Two unequal rooms joined by one door

The hard box 0 < x < 4, 0 < y < 5 has a thin hard wall at x = 3, open for 1 < y < 2. Bound the lowest levels of the continuum −∇².

Bounds, including those on the lowest level's shift, are rounded outwards (lower ones down, upper ones up). Gaps, percentages and the shift come from the printed numbers.

Without the wall, the first levels are 41π²/400 = 1.012 and 89π²/400 = 2.196. With the door shut, the first is 34π²/225 = 1.491407. At energy E, the mode sin qy with q = mπ/5 has κ = √(q² − E), and with unit value at the wall and zero at both ends, its slope drops there by D = κ(coth 3κ + coth κ).

Weinstein's method lowers the levels by relaxing ψ = 0 on the wall to the single condition ∫gψ dy = 0. Take g = 1 on (0, 0.75), 7 on (0.75, 1), 12 on (2, 2.25) and 3 on (2.25, 5), so that G = ∫g sin qy dy = [1 + 6 cos(3q/4) − 7 cos(q) + 12 cos(2q) − 9 cos(9q/4) − 3 cos(5q)]/q. At E = 1.42:

m | κ | D | G | G²/D ≤
1 | 1.01253i | −9.068 | 9.5226 | −9.999
2 | 0.3989 | 1.532 | −1.4205 | 1.318
3 | 1.4605 | 3.088 | 0.785 | 0.200
4 | 2.2128 | 4.479 | −0.7018 | 0.110
5 | 2.907 | 5.831 | 3.9449 | 2.669
6 | 3.5766 | 7.159 | 1.845 | 0.476
7 | 4.2337 | 8.469 | −0.330 | 0.013
8 | 4.883 | 9.767 | −4.279 | 1.875
9 | 5.528 | 11.06 | −1.692 | 0.259
10 | 6.169 | 12.34 | 0.477 | 0.019

The later terms add at most 1.994, for a total of at most −1.066. A negative total means that the constraint removes the one level below E, so λ₁ ≥ 1.42. From above, let ψ solve −∇²ψ = Eψ in each room. Across the door it is piecewise linear, with 0 at the ends and 1 at 1.5. Its transform is F = [−2 sin(q) + 4 sin(3q/2) − 2 sin(2q)]/q². At E = 1.47:

m | κ | D | F | F²D ≤
1 | 1.036926i | −33.027 | 0.40119 | −5.315
2 | 0.3304 | 1.472 | 0.460 | 0.312
3 | 1.4433 | 3.058 | 0.143 | 0.063
4 | 2.2015 | 4.458 | −0.257 | 0.295
5 | 2.8982 | 5.8141 | −0.40528 | 0.955
6 | 3.5696 | 7.145 | −0.2166 | 0.336
7 | 4.2278 | 8.457 | 0.1015 | 0.088
8 | 4.878 | 9.757 | 0.2724 | 0.724
9 | 5.523 | 11.05 | 0.1974 | 0.431
11 | 6.804 | 13.61 | −0.132 | 0.238

The modes that the table skips have F = 0. The later terms add at most 0.409, for a total of at most −1.464. This has the sign of ∫|∇ψ|² − Eψ², so λ₁ ≤ 1.47. With several functions of each kind the sums become matrices, whose negative eigenvalues count the levels. The first row below starts afresh, with a constant g on each piece of wall and a single hat function in each door, and later rows subdivide these, most finely near the wall's tips.

functions g, ψ | λ₁ | λ₂ | λ₃ | λ₄ | λ₁'s gap/shift | time
2, 1 | 1.377 to 1.463 | 2.43 to 2.64 | 3.76 to 4.60 | 4.44 to 4.67 | 211% | 0.1 s
7, 3 | 1.443 to 1.456 | 2.600 to 2.625 | 4.450 to 4.545 | 4.641 to 4.654 | 32% | 0.2 s
14, 7 | 1.4489 to 1.4518 | 2.613 to 2.619 | 4.490 to 4.514 | 4.645 to 4.651 | 7.1% | 0.2 s
29, 17 | 1.45035 to 1.45059 | 2.616 to 2.618 | 4.501 to 4.504 | 4.649 to 4.651 | 0.59% | 0.4 s

The shift of λ₁ from the shut room is 0.04081 to 0.04106, and the table divides by the first. That is 8.5% of what removing the wall would give, with 20% of it open.